Glauber dynamics of the Ising ferromagnet in a field on the Shastry–Sutherland lattice

Every site of the Shastry–Sutherland lattice (each site has 4 axial bonds and 1 diagonal bond) has a spin + or −. A configuration's weight has a factor 4/3 per bond with equal spins and 5 per +. At rate 1 each site is redrawn given the rest. Bound the generator's least nonzero decay rate Δ, for all large periodic systems whose sides are multiples of 6 cells.

All bounds and ranges are rounded outwards (lower limits down, upper ones up). The percentage width comes from the printed bounds.

Dobrushin's bound. A one-site difference between two coupled copies heals at rate 1. It spreads to a neighbour no faster than its influence, the total variation by which it changes that neighbour's law. So Δ ≥ 1 − Σ influence. Throughout, outside neighbours are treated as independent, even if shared or adjacent, which only adds cases. A site's law, as one neighbour (the partner) changes, with one row for each value of its odds:
other neighbours | odds +:− without the partner | P(+) if the partner is +, − | influence (decimals rounded up)
axial bond:
axial +++, diagonal + | 1280:81 | 5120/5363, 320/347 | 0.0325
axial +++, diagonal − | 80:9 | 320/347, 20/23 | 420/7981
axial ++−, diagonal − | 5:1 | 20/23, 15/19 | 35/437
axial +−−, diagonal − | 45:16 | 15/19, 135/199 | 420/3781
axial −−−, diagonal − | 405:256 | 135/199, 1215/2239 | 0.1358
diagonal bond:
axial ++++ | 1280:81 | 5120/5363, 320/347 | 0.0325
axial +++− | 80:9 | 320/347, 20/23 | 420/7981
axial ++−− | 5:1 | 20/23, 15/19 | 35/437
axial +−−− | 45:16 | 15/19, 135/199 | 420/3781
axial −−−− | 405:256 | 135/199, 1215/2239 | 0.1358
With the largest influences rounded up, 1 − (4·0.1358 + 1·0.1358) gives Δ ≥ 0.321.

Pairs. Minus the generator is a sum H of projectors hₓ = 1 − (conditional average over site x), which commute unless adjacent, so H² ≥ H + Σ{h,h′} over bonds. Also {h,h′} ≥ −c(h + h′), with c the two sites' maximal correlation given the rest. The largest distinct values:
bond | their odds without each other | joint weights | c²
axial | 405:256, 405:256 | [[164025,77760], [77760,65536]] | 0.01843
diagonal | 405:256, 405:256 | [[164025,77760], [77760,65536]] | 0.01843
So the largest c on each bond equals the largest influence, and this gains nothing on Dobrushin.

The coefficient of h may depend on the other sites, which h leaves alone. An exact check shows {h,h′} + ah + a′h′ ≥ 0 with these a, listed by the site's odds without its partner, for partner +, −:
axial bond: 1280:81 → 0.06, −0.04; 80:9 → 0.08, −0.05; 405:256 → 0.55, 0.06; 5:1 → 0.13, −0.06; 45:16 → 0.23, −0.07
diagonal bond: 1280:81 → 0.06, −0.04; 80:9 → 0.08, −0.05; 405:256 → 0.55, 0.06; 5:1 → 0.13, −0.06; 45:16 → 0.23, −0.07
Over its bonds, a site's a add up, for example, to 4·0.06 + 0.06 = 0.3 amid axial ++++, diagonal +; −0.04 + 3·0.08 + 0.08 = 0.28 amid axial +++−, diagonal +; −2·0.05 + 2·0.13 + 0.13 = 0.29 amid axial ++−−, diagonal +; 4·0.08 − 0.04 = 0.28 amid axial ++++, diagonal −; −0.05 + 3·0.13 − 0.05 = 0.29 amid axial +++−, diagonal −; −2·0.06 + 2·0.23 − 0.06 = 0.28 amid axial ++−−, diagonal −; −3·0.06 + 0.23 + 0.23 = 0.28 amid axial +−−−, diagonal +. The largest possible sum is 0.3, so Δ ≥ 0.7.

Clusters. A semidefinite program shares the products in H² among the bonds and the connected sets of k sites, so that each set's Σb{h,h′} + Σah is ≥ 0 for every boundary. Then Δ ≥ 1 − Σa, summed over the sets that contain a site.
k | shapes | boundary cases | Δ ≥ (each a constant) | Δ ≥ (each a depends on the neighbours) | unknowns in the latter | seconds
2 | 2 | 30 | 0.321 | 0.740 | 20 | 0.03
3 | 3 | 230 | 0.403 | 0.771 | 113 | 0.3
4 | 9 | 1610 | 0.474 | 0.788 | 377 | 18
Without the positive products of non-neighbours, k = 4 gives 0.766.

Upper bound. Δ ≤ ⟨H²⟩/⟨H⟩ for any test function. Take Σεₓuₓ, with u = 1, −1 on +, − and ε of one sign. With dₓ = hₓuₓ, the ratio is 1 + 2Σ_bonds Re(ε*ε′)⟨dd′⟩/Σ_sites |ε|²⟨d²⟩. Each average lies between its extremes over all boundary conditions of a surrounding patch:
patch | ⟨d²⟩ | ⟨dd′⟩ axial | ⟨dd′⟩ diagonal | Δ ≤
9 sites (0.01 s) | 0.203 to 0.272 | −0.0152 to −0.0076 | −0.0169 to −0.0077 | 0.860
14 sites (0.03 s) | 0.205 to 0.233 | −0.0108 to −0.0077 | −0.0109 to −0.0078 | 0.835
20 sites (0.5 s) | 0.206 to 0.213 | −0.00877 to −0.00779 | −0.00852 to −0.00794 | 0.817
Per cell, the last is 1 + (−16·0.00779 − 4·0.00794)/(4·0.213). So 0.788 ≤ Δ ≤ 0.817, a width of 3.5% of the upper bound.